Two electrons and a fixed charge of −2 in a trap, lowest ³Pᵉ state: bounding the mean distance between the electrons from both sides by a moment bootstrap

Electrons 1 and 2 move around a fixed centre of charge −2. Their distances from it are a and b, and from each other u, and ∇ acts on the coordinates of both. A harmonic trap of frequency 0.06 pulls both towards the centre. E is the lowest level with orbital angular momentum 1 and even parity. In atomic units
  H = −∇²/2 + V, with V = 2/a + 2/b + 1/u + 9a²/5000 + 9b²/5000.
Take it as known from a trial state that E ≤ 0.94441. The trial state's other means are not bounds, however. The task is to bound the mean distance between the electrons in the exact state, without a basis set.

The configurations are |a − b| ≤ u ≤ a + b. The cosines of the triangle's angles at 1, 2 and the centre are c₁ = (a² + u² − b²)/(2au), c₂ = (b² + u² − a²)/(2bu) and c = (a² + b² − u²)/(2ab). The Cartesian coordinates x₁, y₁, x₂, y₂ are measured from the centre. The lowest state with angular momentum 0 about the z axis is unique and has no nodes beyond those that its symmetry forces, so it is χ times a function of a, b and u that is symmetric in a and b, where χ = x₁y₂ − y₁x₂. As ∇²χ = 0, ∇²(χf) = χΔf, where Δf = ∇²f + 2∇χ·∇f/χ. Then
  |∇a|² = 1, |∇b|² = 1, |∇u|² = 2, ∇a·∇b = 0, ∇a·∇u = c₁, ∇b·∇u = c₂, Δa = 4/a, Δb = 4/b, Δu = 8/u.
The quantity to bound is the mean of O = u. In the trial state, which comes from a large variational calculation, this mean is about 15.1 (computed).

Let ψ be the lowest state, ⟨X⟩ the mean of X with weight |ψ|², and g = ∇ ln(ψ/χ). For any function f, ⟨f(H − E)⟩ = 0, which after integrating by parts reads
  ⟨f|g|²/2 + f(V − E) − Δf/4⟩ = 0.
For any vector field Y, integrating by parts gives
  ⟨Y·g + div Y/2⟩ = 0,
where div includes the weight |χ|², so that div(h∇v) = ∇h·∇v + hΔv. Here Y and ∇f must stay bounded near the charges, have no jumps, and grow at most like a power, so that no boundary term is left. The bootstrap keeps a few of these identities, forgets that they come from a wave function, and allows any probability distribution of the configuration and of g that satisfies them. The bound is the most extreme mean of any allowed distribution. An identity that this distribution already satisfies can't improve it alone. One that it violates may not either, if other distributions tie with it. To prove a bound, add the identities with multipliers, so that f and Y become sums, and κ multiplies the virial theorem, ⟨|g|²/2 − V′/2⟩ = 0, where V′ is the derivative of V with respect to a dilation, which multiplies each term by its degree in length. Completing the square in g gives
  ⟨f(V − E) − κV′/2 − Δf/4 + div Y/2 − |Y|²/(2(f + κ))⟩ ≤ 0, provided that f ≥ 0 and f + κ ≥ 0.
As f ≥ 0, this stays true with E raised to 0.94441. Call the function in these brackets U. Then if O + U ≥ C everywhere, ⟨O⟩ ≥ C, and if O − U ≤ C everywhere, ⟨O⟩ ≤ C. “Proved” means that this was verified rigorously for all configurations by Bernstein subdivision. Proved bounds are rounded outwards. Limits are for ε → 0⁺, and a vanishing probability can still add to a mean that is large there. The distributions are rounded, so they meet even the kept identities only to within about 3% of their terms.

Each round scans a list of 25 simple identities for single additions, taking each f with its matching Y. It also looks for groups, by adding all the identities up to some degree and, if they gain, dropping the least useful in turn. It sets aside additions that gain too little, are numerically doubtful, or would bring more than 8 new identities or 18 in all. Of the rest it keeps the one with the largest estimate of ln(old gap/new gap)/(n + 1), even if another has a better bound. Here n is the number of identities added, and the gap is to the trial state's mean of O. Any other additions shown are picked afterwards, and only if their bounds are worse and don't nearly tie. The tests on the distributions also come afterwards, and play no part in the choice.

First the lower bound. Start with (1) and (2):
  (1) f = 1: ⟨|g|²⟩/2 + 2⟨1/a⟩ + 2⟨1/b⟩ + ⟨1/u⟩ + 9⟨a²⟩/5000 + 9⟨b²⟩/5000 − E = 0.
  (2) Y = ∇a + ∇b: ⟨∇a·g⟩ + ⟨∇b·g⟩ + 2⟨1/a⟩ + 2⟨1/b⟩ = 0.
With f = 40 and Y = 9∇a + 9∇b, ⟨O⟩ ≥ 6.2 is proved.
The allowed distribution with the smallest ⟨O⟩ is about this one (computed), which no wave function has:
  probability 1 at a = 8.8, b = 8.8, u = 6.3 (42° apart as seen from the centre), with g = −0.225∇a − 0.225∇b

Round 1. Some of the candidate identities, tested on this distribution with E = 0.94441:
  (3) Y = ∇u: ⟨∇u·g⟩ + 4⟨1/u⟩ = 0.
    Here the left side is −0.161 + 0.635 ≈ 0.474.
  (4) f = a + b: ⟨(a + b)|g|²⟩/2 − ⟨1/a⟩ − ⟨1/b⟩ + 4 + 2⟨a/b⟩ + ⟨a/u⟩ + 2⟨b/a⟩ + ⟨b/u⟩ + 9⟨a³⟩/5000 + 9⟨a²b⟩/5000 + 9⟨ab²⟩/5000 + 9⟨b³⟩/5000 − E⟨a + b⟩ = 0.
    Here the left side is 0.9 − 0.1 − 0.1 + 4.0 + 2.0 + 1.4 + 2.0 + 1.4 + 1.2 + 1.2 + 1.2 + 1.2 − 16.6 ≈ −0.3.
  (5) Y = a∇u + b∇u: ⟨(a + b)∇u·g⟩ + ⟨c₁ + c₂⟩/2 + 4⟨a/u⟩ + 4⟨b/u⟩ = 0.
    Here the left side is −2.84 + 0.36 + 5.59 + 5.59 ≈ 8.70.
  (6) Y = a∇a + b∇b: ⟨a∇a·g⟩ + ⟨b∇b·g⟩ + 5 = 0.
    Here the left side is −1.98 − 1.98 + 5.00 ≈ 1.04.
  (7) Y = u∇u: ⟨u∇u·g⟩ + 5 = 0.
    Here the left side is −1.01 + 5.00 ≈ 3.99.
Adding identities to those kept so far would give (computed):
  (3): ⟨O⟩ ≥ 7.7
  (5): ⟨O⟩ ≥ 7.9
  (4) and (6): ⟨O⟩ ≥ 12.2
  (7): ⟨O⟩ ≥ 8.5
Keep (4) and (6). Leaving one of them out would give, for example (computed):
  (4) alone: no gain (meaning under about 1% of what is left to gain)
  (6) alone: ⟨O⟩ ≥ 10.1
With f = 113 + 2a + 2b and Y = (12a − 74)∇a + (12b − 74)∇b, ⟨O⟩ ≥ 12.1 is proved.
The allowed distribution with the smallest ⟨O⟩ is about this one (computed), which no wave function has:
  probability 0.67 at a = 8.5, b = 8.3, u = 12.1 (92° apart as seen from the centre), with g = −0.191∇a − 0.175∇b
  probability 0.33 at a = 13.9, b = 6.7, u = 12.5 (64° apart as seen from the centre), with g = −0.602∇a − 0.042∇b

Round 2. Some of the candidate identities, tested on this distribution with E = 0.94441:
  (8) The virial theorem, from ⟨[H, G]⟩ = 0 for the generator G of dilations: ⟨|g|²⟩/2 + ⟨1/a⟩ + ⟨1/b⟩ + ⟨1/u⟩/2 − 9⟨a²⟩/5000 − 9⟨b²⟩/5000 = 0.
    Here the left side is 0.083 + 0.103 + 0.130 + 0.041 − 0.202 − 0.110 ≈ 0.045.
  (3) as above.
    Here the left side is −0.351 + 0.327 ≈ −0.024.
  (9) f = u: ⟨u|g|²⟩/2 − 2⟨1/u⟩ + 1 + 2⟨u/a⟩ + 2⟨u/b⟩ + 9⟨a²u⟩/5000 + 9⟨b²u⟩/5000 − E⟨u⟩ = 0.
    Here the left side is 1.0 − 0.2 + 1.0 + 2.5 + 3.2 + 2.5 + 1.3 − 11.6 ≈ −0.3.
  (7) as above.
    Here the left side is −4.32 + 5.00 ≈ 0.68.
Adding identities to those kept so far would give (computed):
  (8): ⟨O⟩ ≥ 12.50
  (3), (7), (8) and (9): ⟨O⟩ ≥ 13.55
  (7): ⟨O⟩ ≥ 12.34
Keep (3), (7), (8) and (9). Leaving one of them out would give, for example (computed):
  (3), (8) and (9) alone: ⟨O⟩ ≥ 12.60
  (3), (7) and (9) alone: ⟨O⟩ ≥ 13.26
With f = 145 + 2.6a + 2.6b + 1.1u, Y = (17a − 106.4)∇a + (17b − 106.4)∇b + (1.3u − 24)∇u and κ = 15, ⟨O⟩ ≥ 13.5 is proved.
One more round was tried, but did not end in a better proved bound.

Now the upper bound. Start with (1) and (2).
With f = 40 and Y = 6∇a + 6∇b, ⟨O⟩ ≤ 25 is proved.

Round 1. Some of the candidate identities:
  (10) Y = a∇b + b∇a: ⟨b∇a·g⟩ + ⟨a∇b·g⟩ + 2⟨a/b⟩ + 2⟨b/a⟩ = 0.
Adding identities to those kept so far would give (computed):
  (6): ⟨O⟩ ≤ 22.4
  (3), (4) and (6): ⟨O⟩ ≤ 17.0
  (4), (6) and (10): ⟨O⟩ ≤ 21.7
Keep (3), (4) and (6). Leaving one of them out would give, for example (computed):
  (3) and (6) alone: ⟨O⟩ ≤ 18.7
  (3) and (4) alone: ⟨O⟩ ≤ 23.2
With f = 124 + 2a + 2b and Y = (13a − 67.8)∇a + (13b − 67.8)∇b − 31∇u, ⟨O⟩ ≤ 17.02 is proved.
The allowed distribution with the largest ⟨O⟩ is about this one (computed), which no wave function has:
  probability 0.41 at a = 8.65, b = 8.65, u = 17.3 (in line on opposite sides of the centre), with g = −0.282∇a − 0.282∇b + 0.195∇u
  probability 0.35 at a = 10.9, b = 10.8, u = 13.4 (76° apart as seen from the centre), with g = −0.441∇a − 0.434∇b + 0.185∇u
  probability 0.24 at a = 14.8, b = 6.9, u = 21.7 (in line on opposite sides of the centre), with g = −0.744∇a − 0.13∇b + 0.19∇u
  probability 0.0027ε² at a = ε + ε², b = ε, u = ε² (both at the centre, in line on the same side of the centre), with g = 0.547∇a + 0.547∇b + 0.25∇u

Round 2. Some of the candidate identities, tested on this distribution with E = 0.94441:
  (8) as above.
    Here the left side is 0.084 + 0.096 + 0.115 + 0.032 − 0.225 − 0.149 ≈ −0.047.
  (10) as above.
    Here the left side is −2.46 − 1.32 + 2.56 + 1.74 ≈ 0.52.
  (7) as above.
    Here the left side is −4.61 + 5.00 ≈ 0.39.
  (11) Y = u∇a + u∇b: ⟨u∇a·g⟩ + ⟨u∇b·g⟩ + ⟨c₁ + c₂⟩/2 + 2⟨u/a⟩ + 2⟨u/b⟩ = 0.
    Here the left side is −5.03 − 1.81 + 0.87 + 3.20 + 4.02 ≈ 1.25.
Adding identities to those kept so far would give (computed):
  (8): ⟨O⟩ ≤ 16.66
  (10): ⟨O⟩ ≤ 16.90
  (7): no gain
  (11): ⟨O⟩ ≤ 16.68
  (8) and (11): ⟨O⟩ ≤ 16.39
Keep (8) and (11). With f = 114 + 1.6a + 1.6b, Y = (−60.9 + 11a + 0.5u)∇a + (−60.9 + 11b + 0.5u)∇b − 26.7∇u and κ = −13, ⟨O⟩ ≤ 16.46 is proved.
One more round was tried, but did not end in a better proved bound.

Together, 13.5 ≤ ⟨O⟩ ≤ 16.46.